Stability against breakup of charges (+1, −3, +4, −2) of masses (1.5, 1.5, 1, 1) in a plane

Four point charges move in a continuous plane, with H = Σ pᵢ²/2mᵢ + Σᵢ<ⱼ qᵢqⱼ/rᵢⱼ and ħ = 1. Particles 1 to 4 have charges +1, −3, +4, −2 and masses 1.5, 1.5, 1, 1. E is the bottom of the spectrum, at zero total momentum. Labels such as 12 name groups of particles. Is there a bound state, and by how much?

All bounds are rounded outwards (lower ones down, upper ones up). Percentages come from the printed numbers and, except the first trial function's, are rounded down.

By the HVZ theorem the continuum starts at the lowest breakup into two fragments. A trial energy proves binding only against lower bounds on those. A fragment with no attraction counts as 0, and a pair with attraction −g/r and ν = 1/mᵢ + 1/mⱼ has −2g²/ν. Triples are bounded below by a verified local energy (Barta) or by their pairs. Upper bounds come from Gaussians or from their own breakups. Rounded outwards:
12: g = 3, ν = 4/3, energy −13.5
14: g = 2, ν = 5/3, energy −4.8
23: g = 12, ν = 5/3, energy −172.8
34: g = 8, ν = 2, energy −64
123: [−173.046, −172.800], not shown to be below its pair 23
124: [−13.525, −13.500], not shown to be below its pair 12
134: [−64.112, −64.000], not shown to be below its pair 34
234: [−183.300, −182.440], at least 5.5% below its pair 23

The breakups are:
fragments | their charges | energy
234 + 1 | −1, +1 | [−183.300, −182.440]
14 + 23 | −1, +1 | −177.6
123 + 4 | +2, −2 | [−173.046, −172.800]
12 + 34 | −2, +2 | −77.5
134 + 2 | +3, −3 | [−64.112, −64.000]
124 + 3 | −4, +4 | [−13.525, −13.500]
13 + 24 | +5, −5 | 0
The lowest is 234 + 1. If the lowest breakup has oppositely charged fragments, their 1/r tail binds them. Here every breakup is of that type. So the system is bound whatever a trial function gives.

A first trial function is exp(−Σ aᵢⱼrᵢⱼ²), with a₁₂ = 0.56, a₁₄ = 1.8, a₂₃ = 81, a₃₄ = 1.1 and the rest zero. Its kinetic energy is Σaν ≈ (0.56 × 4/3 + 1.8 × 5/3 + 81 × 5/3 + 1.1 × 2) ≈ 140.9. Each ⟨1/r⟩ is √(2π/Ω), where Ω is the pair's resistance in a network of conductances aᵢⱼ: Ω₁₂ = 0.8084, Ω₁₃ = 0.8072, Ω₁₄ = 0.4610, Ω₂₃ = 0.01230, Ω₂₄ = 0.6612, Ω₃₄ = 0.6558. The potential energy is −3 × 2.788 + 4 × 2.790 − 2 × 3.692 − 12 × 22.60 + 6 × 3.083 − 8 × 3.095 ≈ −282.1. The total, about −141.2, is 23% short of −183.300.

Sums of such Gaussians, with every aᵢⱼ locally optimized as a random search adds terms, under a growing cap on their widths, give in ball arithmetic the upper bounds U. Margins are relative, and rounded down.
Gaussians | U | margin below −183.300 | below −182.440 (no proof) | seconds
1 | −141.5 | −22.9% | −22.5% | 0.02
3 | −176.3 | −3.82% | −3.37% | 0.08
8 | −182.2 | −0.601% | −0.132% | 0.4
20 | −184.286 | 0.537% | 1.01% | 1.0
60 | −184.849 | 0.845% | 1.32% | 2.6
200 | −184.918 | 0.882% | 1.35% | 10

U first passes −183.300 with 20 Gaussians. The system is bound, by at least 1.61. A separate splitting of H into triples gives E ≥ −188.98, so the binding energy is at most 6.54.

In the last trial state (⟨1/r⟩ is rounded so as to raise the energy, and ⟨r⟩ is uncertified):
pairs | qᵢqⱼ | ⟨1/r⟩ | ⟨r⟩ | ⟨r⟩ of the pair alone
12 | −3 | 3.6187 | 0.491 | 0.222
13 | +4 | 3.4107 | 0.493 | –
14 | −2 | 4.2420 | 0.467 | 0.417
23 | −12 | 28.044 | 0.0723 | 0.0694
24 | +6 | 6.8294 | 0.260 | –
34 | −8 | 8.5721 | 0.252 | 0.125